CO¹³⁺ at a bond length of 0.5, 2pσ state: a lower bound for an excited state, by cutting at its nodes

An electron moves around two fixed nuclei on the z axis: A, of charge 8, at z = −0.25, and B, of charge 6, at z = 0.25. Its distances are a from A and b from B. In atomic units, without the constant Coulomb energy between A and B,
  H = −∇²/2 + V, with V = −8/a − 6/b.
Use the prolate spheroidal coordinates λ = 2(a + b) and μ = 2(a − b), and let p = λ² − μ², so that λ ≥ 1, −1 ≤ μ ≤ 1 and V = 8μ/p − 56λ/p. The eigenfunctions with angular momentum 0 about the axis can be taken to be a function of λ times a function of μ. E is the energy of the one with no nodes in λ and one node in μ, named here by its united-atom limit. Numerically, E ≈ −32.1864 (computed). The task is to prove E ≥ −32.23 without a basis set.

On functions of λ and μ, 0.125p(H + 32.23) acts as the sum of
  L = −(λ² − 1)∂²/∂λ² − 2λ∂/∂λ + 4.02875λ² − 7λ and
  M = −(1 − μ²)∂²/∂μ² + 2μ∂/∂μ + μ − 4.02875μ².
Let F be L's eigenvalue with no nodes, and G be M's with one node. If −32.23 is replaced by a higher energy, F + G falls, because p > 0, and it vanishes at E. So the claim is that F + G ≥ 0. Numerically F ≈ 0.23498 and G ≈ −0.22859, so the two lower bounds can afford to lose 0.00639 between them.

To bound an eigenvalue with n nodes, cut the range at any n points. Vanishing there is n conditions, so by the min–max principle the eigenvalue is at least the lowest of the pieces' own lowest eigenvalues, for functions that vanish at the cuts. Nothing is lost if the cuts are at the true nodes. By Barta's inequality, a piece's lowest eigenvalue is at least the infimum of w = Lφ/φ, or Mφ/φ, for any smooth φ that is positive inside it. Take φ to be exp(−S) times a factor that vanishes at the cuts, with separate coefficients in S on each piece. Each round works on one variable, and first tries moving its cuts, if any are free to move. If there are none, or that wins back too little of the loss, it adds a term instead. The terms to try are drawn at random from a short list, with some constants sized from the computed mean of λ. They are judged by the total over the pieces, since moving the cuts can share out a gain. Optimized values are only computed. The losses come from the printed numbers, as does the final percentage, which is rounded up.

λ needs no cut.
On λ ≥ 1, with φ = exp(−αλ),
  w = −α²(λ² − 1) + (2α − 7)λ + 4.02875λ².
The best choice is α ≈ 1.63, for which inf w ≈ 0.108.

First cut μ at the node of the united atom's spherical harmonic, μ = 0.
On −1 ≤ μ ≤ 0, with φ = −μ exp(−αμ),
  w = 2α(1 − μ²)/μ + 2 − α²(1 − μ²) + (1 − 2α)μ − 4.02875μ².
The best choice is α ≈ 0.000, for which inf w ≈ −3.03.
On 0 ≤ μ ≤ 1, with φ = μ exp(−αμ),
  w = 2α(1 − μ²)/μ + 2 − α²(1 − μ²) + (1 − 2α)μ − 4.02875μ².
The best choice is α ≈ 0.000, for which inf w ≈ −1.03.

Round 1. The bounds lose 0.13 on F and 2.8 on G, so work on G. The lowest piece is −1 ≤ μ ≤ 0. A piece's level rises as it shrinks, so adjust the cut numerically, towards equal bounds. Rounded, the new cut is at μ = −0.24, and inf w on the pieces is −1.89 and −1.93.

Round 2. The bounds lose 0.13 on F and 1.7 on G, so work on G. An attempt to move the cut gains little. The piece whose bound is furthest below its own computed level is −0.24 ≤ μ ≤ 1, where the best S is about 0.26μ, for which w is 2.2, 2.0, 1.4, 0.1 and −1.2 at μ = −0.2, 0.1, 0.4, 0.7 and 0.9. Try another term in S:
  term | inf w on each piece
  μ² | −0.76, −0.13
  μ⁶ | −1.13, −0.99
  μ⁴ | −0.97, −0.70
  ln(2 − μ) | −0.73, −0.36
Keep μ², which has the highest total, so that S = αμ + βμ².

Round 3. The bounds lose 0.13 on F and 0.53 on G, so work on G. The lowest piece is −1 ≤ μ ≤ −0.24. A piece's level rises as it shrinks, so adjust the cut numerically, towards equal bounds. Rounded, the new cut is at μ = −0.351, and inf w on the pieces is −0.265 and −0.267.

Round 4. The bounds lose 0.13 on F and 0.038 on G, so work on F. The best S is about 1.63λ, for which w is 0.20, 0.11, 0.66, 6.97 and 37.73 at λ = 1.1, 1.4, 2, 3.6 and 6.6. Try another term in S:
  term | inf w
  1/λ | 0.2007
  ln(2 + λ) | 0.1944
  λ² | not tried, as it would send w to −∞ for large λ
  ln(1 + λ) | 0.2273
Keep ln(1 + λ), so that S = αλ + β ln(1 + λ).

Round 5. The bounds lose 0.0077 on F and 0.038 on G, so work on G. An attempt to move the cut gains little. The piece whose bound is furthest below its own computed level is −0.351 ≤ μ ≤ 1, where the best S is about 0.1182μ − 0.402μ², for which w is −0.235, −0.144, −0.156, −0.241 and −0.241 at μ = −0.3, 0, 0.3, 0.6 and 0.9. Try another term in S:
  term | inf w on each piece
  ln(2 − μ) | −0.2448, −0.2297
  ln(1 + μ²) | −0.2455, −0.2342
  1/(2 + μ) | −0.2477, −0.2388
  μ⁴ | −0.2452, −0.2275
Keep μ⁴, which has the highest total, so that S = αμ + βμ² + γμ⁴.

Round 6. The bounds lose 0.0077 on F and 0.017 on G, so work on G. The lowest piece is −1 ≤ μ ≤ −0.351. A piece's level rises as it shrinks, so adjust the cut numerically, towards equal bounds. Rounded, the new cut is at μ = −0.3538, and inf w on the pieces is −0.23019 and −0.23020.

Round 7. The bounds lose 0.0077 on F and 0.0016 on G, so work on F. The best S is about 2.00717λ − 0.805 ln(1 + λ), for which w is 0.2318, 0.2285, 0.2680, 0.5113 and 1.1383 at λ = 1.1, 1.4, 2, 3.6 and 6.6. Try another term in S:
  term | inf w
  λ³ | not tried, as it would send w to −∞ for large λ
  1/(1 + λ) | 0.23497
  λ² | not tried, as it would send w to −∞ for large λ
  1/(2 + λ) | 0.23442
Keep 1/(1 + λ), so that S = αλ + β ln(1 + λ) + γ/(1 + λ).

The bounds are now about 0.23497 and −0.23020, whose sum is safely positive. So it is enough to prove F ≥ 0.233 and G ≥ −0.233. On each piece, try subsets of the terms, and keep the fewest that leave room for rounding. Round their coefficients one at a time, optimizing the rest again. With these rounded coefficients, each piece's inequality is one for a polynomial on an interval, and is proved by Bernstein subdivision:
  λ ≥ 1: φ = exp(−S) with S = 2.003λ − 0.73 ln(1 + λ) + 0.14/(1 + λ) gives w ≥ 0.233
  −1 ≤ μ ≤ −0.3538: φ = (−0.3538 − μ) exp(−S) with S = 0.121μ − 0.405μ² + 0.02μ⁴ gives w ≥ −0.233
  −0.3538 ≤ μ ≤ 1: φ = (0.3538 + μ) exp(−S) with S = 0.112μ − 0.426μ² + 0.02μ⁴ gives w ≥ −0.233
Hence F + G ≥ 0, and E ≥ −32.23, which is within 0.14% of the computed E.